Particular solutions in a notched pentagon

The vertices are A(0, 0), B(2, 0), C(4, 1), D(1, 2) and E(1, 1), anticlockwise. Enclose the lowest eigenvalues of the continuum −∇² with hard walls.

Bounds are rounded outwards (lower ones down, upper ones up), and the relative error ε is rounded up.

In polar coordinates about a corner, with θ = 0 on the next side and continuous across the polygon, write [ν] = J_ν(2.47r) sin νθ. If ν is a multiple of 180°/angle, this vanishes on both adjacent sides. The sum u of the terms below solves −∇²u = 2.47²u exactly, and is fitted to be small on the walls. Every fit starts from an accurate finite-element estimate of the level.

corner | angle | terms | r, θ at (1.8, 0.8) | value there
A | 45° | −0.22[4] | 1.970, 24.0° | −0.0838
B | 153.43° | 1.79[1.173] + 0.8[2.346] + 0.1[3.519] + 1.74[4.693] | 0.8246, 77.5° | 0.9888
C | 45° | −1.68[4] | 2.209, 23.6° | −0.6665
D | 71.57° | −0.59[2.515] + 1.21[5.030] | 1.442, 33.7° | −0.2493
E | 225° | 1.33[4/5] − 0.59[8/5] − 0.56[12/5] + 0.46[16/5] + 0.95[4] − 1.11[24/5] − 1.5[28/5] | 0.8246, 121.0° | 1.0107

side | u at its midpoint, corner by corner | proved bound on its size along the side
AB | 0.0528 − 0.0469 = 0.0059 | 0.011
BC | −0.0028 − 0.3947 + 0.4052 = 0.0077 | 0.0097
CD | −0.019 + 0.298 − 0.263 = 0.016 | 0.046
DE | 0.054 − 0.042 − 0.020 = −0.008 | 0.022
EA | −0.444 + 0.389 + 0.049 = −0.006 | 0.021

On the disc of radius 0.8 about (1.8, 0.8), the angular mean of u is 1.000 J₀(2.47r), whose square integrates to 1.000²π×0.8²(J₀² + J₁²), with J₀ = 0.238 and J₁ = 0.578 at the rim. So ‖u‖ ≥ 0.886. Then ε = (wall maximum)√area/‖u‖ ≤ 0.046√4/0.886 ≤ 0.11, and Moler–Payne puts a level between 2.47²/(1 ± ε), in [5.49, 6.86]. It is λ₁, since finite elements prove λ₂ ≥ 12.4. Longer sums, with the wavenumber refitted, give:

terms | relative error ε | lower | upper | time
16 | 0.062 | 5.75 | 6.53 | 0.2 s
24 | 0.0013 | 6.133 | 6.150 | 0.2 s
32 | 0.00018 | 6.1406 | 6.1429 | 0.2 s
40 | 1.2×10⁻⁵ | 6.14170 | 6.14186 | 0.3 s
48 | 1.3×10⁻⁶ | 6.141773 | 6.141789 | 0.4 s

With one corner left out and all 32 terms placed at the others, ε is 0.17 without E (ν = 4/5), 0.039 without B (ν = 1.173), 0.00087 without D (ν = 2.515), 0.00019 without C (ν = 4) and 0.00017 without A (ν = 4).

Higher levels are enclosed in the same way, and numbered by finite-element bounds on their neighbours.

level | the one before ≤ | the next ≥ | ε, 48 terms | enclosure
2 | 6.15 | 16.2 | 5.0×10⁻⁶ | 12.55890 to 12.55904
3 | 12.6 | 19.9 | 4.5×10⁻⁶ | 16.43555 to 16.43571
4 | 16.5 | 25.2 | 1.8×10⁻⁵ | 20.32619 to 20.32693